8 repelling beads joined by 11 springs

Classical beads a to h move in three dimensions. Each of the springs ab, ad, af, bc, bg, cd, ce, ef, eh, fg, gh has the energy r²/2, and each of the 28 pairs of beads adds 1/r, r being their distance. Springs can cross. Enclose the lowest energy E₀.

Bounds are rounded outwards (lower ones down, upper ones up), the best c down, and energies in other dimensions up. Gaps come from the printed bounds.

For any w > 0, 1/r ≥ m(w) − wr²/2 with m = (3/2)w^(1/3), and equality at w = 1/r³. Giving each pair a weight w leaves Σ m(w) plus a quadratic form in the positions, with the matrix Ω = L − L(w), where L is the springs' graph Laplacian and L(w) that of the weights. So Ω ⪰ 0 proves E₀ ≥ Σ m(w).

Equal weights. The degrees are 3, 3, 3, 2, 3, 3, 3, 2, and det(λ − L) = λ(λ − 2)(λ² − 8λ + 14)(λ⁴ − 12λ³ + 50λ² − 84λ + 46). Its lowest nonzero root, 1.0681, must cover the eigenvalue 8w of L(w), so w = 0.1335 (rounded down) and E₀ ≥ 21.46.

Paths. There are 11, 14, 3 pairs at graph distances D = 1, 2, 3. Try w = c/D³. By Cauchy–Schwarz a pair's r² is at most D times the sum of r² along a shortest path, so it loads each spring there by c/D², shared equally among such paths. The loads, divided by c, are
ce: 1 + 4/4 + 1/9 = 2.1111
af bg: 1 + 3/4 + 1/9 = 1.8611
bc ef: 1 + 3/4 + (1/3)/9 = 1.787
cd eh: 1 + 2/4 + (4/3)/9 = 1.6481
ab ad fg gh: 1 + 2/4 + (2/3)/9 = 1.5741
Loads up to 1 keep Ω ⪰ 0, so c ≈ 0.4737. The unrounded c gives m ≈ 1.1693, 0.5846, 0.3898 and E₀ ≥ 22.21. Testing Ω directly allows c = 0.6319, for 24.45.

Free weights. E is convex in the Gram matrix of the beads, so its minimum in 7 dimensions is easy to find, and its unrounded distances give the best w, here rounded down.
pairs | D | r | w | m
ab fg | 1 | 1.185 | 0.6 | 1.2651
ad gh | 1 | 1.211 | 0.563 | 1.2386
af bg | 1 | 1.315 | 0.439 | 1.1400
bc ef | 1 | 1.265 | 0.493 | 1.1850
cd eh | 1 | 1.226 | 0.543 | 1.2237
ce | 1 | 1.372 | 0.387 | 1.0931
ac eg | 2 | 1.515 | 0.287 | 0.9894
ae cg | 2 | 2.066 | 0.113 | 0.7252
ag | 2 | 1.988 | 0.127 | 0.7540
bd fh | 2 | 1.762 | 0.182 | 0.8501
be cf | 2 | 1.776 | 0.178 | 0.8438
bf | 2 | 1.477 | 0.31 | 1.0152
bh df | 2 | 2.207 | 0.093 | 0.6796
ch de | 2 | 2.358 | 0.0762 | 0.6359
ah dg | 3 | 2.831 | 0.044 | 0.5296
dh | 3 | 3.397 | 0.0255 | 0.4415
Ω has the diagonal 0.827, 0.705, 0.923, 0.473, 0.923, 0.705, 0.827, 0.473, and exact elimination finds only the positive pivots 0.827, 0.512, 0.558, 0.05, 0.02, 0.006, 0.007. So E₀ ≥ 25.915. Weights of 14 digits (<0.01 s) give 25.930362, and with the best of 150 descents in 3D,
25.930362 ≤ E₀ ≤ 25.930363.

Relative to the upper bound, the gap is 17% with equal weights, 14% with paths, 5.7% with the best c and under 0.0001% with free weights. The relaxed optimum spans 3 dimensions (numerically), with Σx² = 8.49, 2.41, 1.29 along its principal axes. The best energies found in 1D (30.7413) and in 2D (26.5610) obey the same bound.